Ground-state bootstrap of a soft mode with two components

On the whole of ℝ², with ħ = 1, H = ½(p_x² + p_y²) + V and
  V = (x² + y²) − 0.25(x² + y²)² − 2x²y² + 0.25(x² + y²)³ − 0.25(x + y) − 0.5x².
Bound the ground energy E₀ on both sides.

Bounds, including derived ones, are rounded outwards (lower ones down, upper ones up). Widths, growth factors and percentages come from the printed numbers.

Expanded, V = 0.25x⁶ + 0.75x⁴y² + 0.75x²y⁴ + 0.25y⁶ − 0.25x⁴ − 2.5x²y² − 0.25y⁴ + 0.5x² + y² − 0.25x − 0.25y. The partial derivatives of V are
  V_x = 1.5x⁵ + 3x³y² + 1.5xy⁴ − x³ − 5xy² + x − 0.25
  V_y = 1.5x⁴y + 3x²y³ + 1.5y⁵ − 5x²y − y³ + 2y − 0.25
Stationarity, ⟨[H, O]⟩ = 0, gives
  O = xp_x: ⟨p_x²⟩ = 1.5⟨x⁶⟩ + 3⟨x⁴y²⟩ + 1.5⟨x²y⁴⟩ − ⟨x⁴⟩ − 5⟨x²y²⟩ + ⟨x²⟩ − 0.25⟨x⟩
  O = yp_y: ⟨p_y²⟩ = 1.5⟨x⁴y²⟩ + 3⟨x²y⁴⟩ + 1.5⟨y⁶⟩ − 5⟨x²y²⟩ − ⟨y⁴⟩ + 2⟨y²⟩ − 0.25⟨y⟩
  O = p_x: 1.5⟨x⁵⟩ + 3⟨x³y²⟩ + 1.5⟨xy⁴⟩ − ⟨x³⟩ − 5⟨xy²⟩ + ⟨x⟩ − 0.25 = 0
  O = p_y: 1.5⟨x⁴y⟩ + 3⟨x²y³⟩ + 1.5⟨y⁵⟩ − 5⟨x²y⟩ − ⟨y³⟩ + 2⟨y⟩ − 0.25 = 0
So E₀ = ⟨ε⟩, with ε = x⁶ + 3x⁴y² + 3x²y⁴ + y⁶ − 0.75x⁴ − 7.5x²y² − 0.75y⁴ + x² + 2y² − 0.375x − 0.375y.

Every state has ⟨O†O⟩ ≥ 0, and the ground state also has ⟨O†[H, O]⟩ ≥ 0, as O cannot lower its energy. For O = ∂_x + W, with a polynomial W, these are ⟨P⟩ ≥ 0 and ⟨N⟩ ≥ 0, where
  P = xV_x + W² − W_x, N = ½V_xx − 2WV_x + 0.5|∇W|², and likewise in the other variables.

From below:
  O = ∂_x − 0.22 + 0.82x − 0.06y + 0.05x² − 0.04xy + 0.42x³ + 0.04x²y − 0.27xy² + 0.05y³: P₁ = 1.6764x⁶ + 0.0336x⁵y + 2.7748x⁴y² + 0.0204x³y³ + 1.5769x²y⁴ − 0.027xy⁵ + 0.0025y⁶ + 0.042x⁵ − 0.0296x⁴y − 0.0302x³y² + 0.0266x²y³ − 0.004xy⁴ − 0.3087x⁴ + 0.0112x³y − 5.446x²y² + 0.1144xy³ − 0.006y⁴ − 0.1028x³ − 0.0892x²y + 0.1236xy² − 0.022y³ + 0.3904x² − 0.1608xy + 0.2736y² − 0.7108x + 0.0664y − 0.7716
  O = ∂_y − 0.18 − 0.01x + 1.2y − 0.02x² − 0.05xy + 0.03y² + 0.03x³ − 0.43x²y + 0.02xy² + 0.32y³: P₂ = 0.0009x⁶ − 0.0258x⁵y + 1.6861x⁴y² + 0.002x³y³ + 2.7252x²y⁴ + 0.0128xy⁵ + 1.6024y⁶ − 0.0012x⁵ + 0.0142x⁴y + 0.044x³y² − 0.0406x²y³ − 0.0308xy⁴ + 0.0192y⁵ − 0.0002x⁴ + 0.0826x³y − 6.0311x²y² + 0.0386xy³ − 0.2311y⁴ − 0.0104x³ + 0.1078x²y − 0.1278xy² − 0.0432y³ + 0.4373x² − 0.046xy + 2.4692y² + 0.0536x − 0.742y − 1.1676
  ε − 0.5P₁ − 0.5P₂ = 0.16135x⁶ − 0.0039x⁵y + 0.76955x⁴y² − 0.0112x³y³ + 0.84895x²y⁴ + 0.0071xy⁵ + 0.19755y⁶ − 0.0204x⁵ + 0.0077x⁴y − 0.0069x³y² + 0.007x²y³ + 0.0174xy⁴ − 0.0096y⁵ − 0.59555x⁴ − 0.0469x³y − 1.76145x²y² − 0.0765xy³ − 0.63145y⁴ + 0.0566x³ − 0.0093x²y + 0.0021xy² + 0.0326y³ + 0.58615x² + 0.1034xy + 0.6286y² − 0.0464x − 0.0372y + 0.9696
This is 0.964 plus a sum of squares, whose exact Gram matrix has size 9.
Hence E₀ ≥ 0.964.

Give weight 1 to x and y and weight 3 to each momentum. Both conditions, for all O up to a total weight, and stationarity, for products of two such O, form a semidefinite program in the moments. Its least and greatest ⟨H⟩ bound E₀, and its duals are checked exactly. The width between the bounds is relative to the zero-point energy, E₀ − min V ≈ 1.33.

constraints | free moments | lower | upper | width | seconds
⟨V⟩ with position moments only | 27 | −0.1827 | none | — | 0.02
weight 3, without ⟨O†[H, O]⟩ ≥ 0 | 24 | 1.00 | none | — | 0.03
weight 3 (12 operators) | 33 | 1.00 | 1.99 | 0.74 | 0.07
weight 4 (21 operators) | 60 | 1.099 | 1.29 | 0.14 | 0.3
weight 5 (33 operators) | 94 | 1.1482 | 1.166 | 0.013 | 1
weight 6 (51 operators) | 126 | 1.15063 | 1.15169 | 8.0×10⁻⁴ | 4
weight 7 (75 operators) | 177 | 1.15081878 | 1.1508250 | 4.7×10⁻⁶ | 15
weight 8 (105 operators) | 240 | 1.15081971 | 1.15081982 | 8.3×10⁻⁸ | 50

Trial states give E₀ ≤ 1.1531 (Hartree product) and E₀ ≤ 1.15081976 (44 oscillator states a variable). The bootstrap's upper bound passes the first at weight 6.

With constraints left out at weight 5, each bound's distance from the opposite end of the best interval, [1.15081971, 1.15081976], grows by the factor in brackets:

restriction | lower | upper
momenta appear in no product | 1.135 (×6.0) | 1.82 (×44)
no O above weight 3 mixes variables | 1.092 (×22) | 1.41 (×17)
⟨O†[H, O]⟩ ≥ 0 only to weight 4, stationarity kept | 1.1480 (×1.1) | 1.211 (×4.0)
⟨O†O⟩ only to weight 4 | 1.102 (×19) | 1.28 (×8.5)
no O of weight 5 acts on x | 1.113 (×14) | 1.28 (×8.5)

The same constraints bound other means. The further columns are uncertified.

mean of | certified at weight 5 | a loose optimum at weight 3, without ⟨O†[H, O]⟩ ≥ 0 | Hartree product state
x | [0.133, 0.159] | 0.17 | 0.15
y | [0.100, 0.113] | 0.13 | 0.11
x² | [0.391, 0.405] | 0.44 | 0.39
y² | [0.3320, 0.3394] | 0.38 | 0.33
xy | [0.0116, 0.0205] | 0.021 | 0.015
x⁴ | [0.388, 0.407] | 0.52 | 0.39
p_x² | [0.716, 0.737] | 0.65 | 0.72

The covariance of x and y is in [−0.007, 0.008], which leaves its sign open. The variance of x is at least 0.365, so the dipole sum rule makes its polarizability at least 4 × 0.365² ≥ 0.532. A Gaussian with variances 0.33 and 0.29, centred at (0.11, 0.09), gives E₀ ≤ 1.2155, above the best upper bound by 4.9% of the zero-point energy.